Two qubits, and one mode with rotating-wave coupling

With Pauli matrices X, Y, Z and an untruncated oscillator a, in units of a's quantum,
H = 0.5(Z₁ + Z₂) + a†a + [(X₁ − X₂ − i(Y₁ − Y₂))a† + h.c.].
Bound the ground energy E from below, by sums of squares and by constraints on the ground state's moments.

Bounds are rounded outwards (lower ones down, upper ones up). Gaps and percentages come from the printed numbers.

H is real and commutes with Z₁Z₂(−1)^(a†a) and the relabelling (2 → 1, 1 → 2, a → −a). A Ritz state with up to 6 quanta gives E ≤ −4.48528, which is S ≈ 3.49 below the uncoupled level at −1.000. Dropping the square A†A with A = X₁ − X₂ − i(Y₁ − Y₂) + a leaves −4 − 1.5(Z₁ + Z₂) + 2(X₁X₂ + Y₁Y₂), so E ≥ −8.0000, a gap of 1.0 S.

Any other squares A†A may be dropped too, if what remains acts on the qubits alone. Letting A combine a, a† and qubit operators of the same symmetry gives −5.8314, closing 62% of that gap. No single further pair of terms, a symmetrized Pauli operator times a lowering and a raising operator, gains much.

Rounded, such a certificate is H = R + Σ Qᵢⱼvᵢ†vⱼ, with Q positive semidefinite and given by its lower triangle:
v = (X₁ − X₂, i(Y₁ − Y₂), X₁Z₂ − Z₁X₂, i(Y₁Z₂ − Z₁Y₂), a, a†),
Q = [1.009; −0.295, 1.009; −0.015, −0.174, 0.036; −0.174, −0.015, 0.015, 0.036; 0.684, −0.684, 0.084, −0.084, 0.719; 0.316, 0.316, −0.084, −0.084, 0, 0.281].
Expanding reproduces H's terms with oscillators, here up to adjoints and relabelling:
X₁a: 0.684 + 0.316 = 1
iY₁a: 0.684 + 0.316 = 1
a†a: 0.719 + 0.281 = 1
X₁Z₂a: 0.084 − 0.084 = 0
iY₁Z₂a: 0.084 − 0.084 = 0
What remains is R = −4.461 + 1.394(X₁X₂ + Y₁Y₂) − 1.392Z₁Z₂, whose lowest eigenvalue gives E ≥ −5.857. This short version closes 61% of the first gap.

Allowing every A that is linear in the oscillator is the same as minimizing ⟨H⟩ over moments of degree 2 with all ⟨A†A⟩ ≥ 0, and gives −4.5001. An eigenstate also has ⟨[H, O]⟩ = 0.
A ground state has ⟨O†[H, O]⟩ ≥ 0 as well, since O cannot lower its energy. One case limits the fourth moment:
O = a²: ⟨2(X₁a†²a − X₂a†²a) − 2i(Y₁a†²a − Y₂a†²a) + 2a†²a²⟩ ≤ 0.

With O running over the products whose commutator fits the degree, and ⟨Oᵢ†[H, Oⱼ]⟩ a positive matrix, these constraints leave the bound at −4.5001, a gap of 0.0042 S, both at degree 2 (19 moments, 20 ms) and at degree 4 (44 moments, 60 ms). The solver's residuals are bounded with the ground state's ‖aᵏψ‖ ≤ 4ᵏ, which follows from taking those powers for O. Maximizing ⟨H⟩ under all the constraints gives E ≤ −4.17 with no trial state.

With ⟨H⟩ held below the Ritz bound, the squares and commutators of degree 4, with the limits on fourth moments, enclose these moments of the equal mixture of ground states:
moment | optimum with squares of degree 2 (uncertified) | proved
⟨Z₁⟩ | −0.063 | [−0.08, −0.05]
⟨X₁a⟩ | −1.000 | [−1.34, −0.65]
⟨iY₁a⟩ | −1.000 | [−1.34, −0.65]
⟨a²⟩ | within 1e-4 of 0 | [−1.36, 1.36]
⟨a†a⟩ | 3.562 | [3.10, 4.06]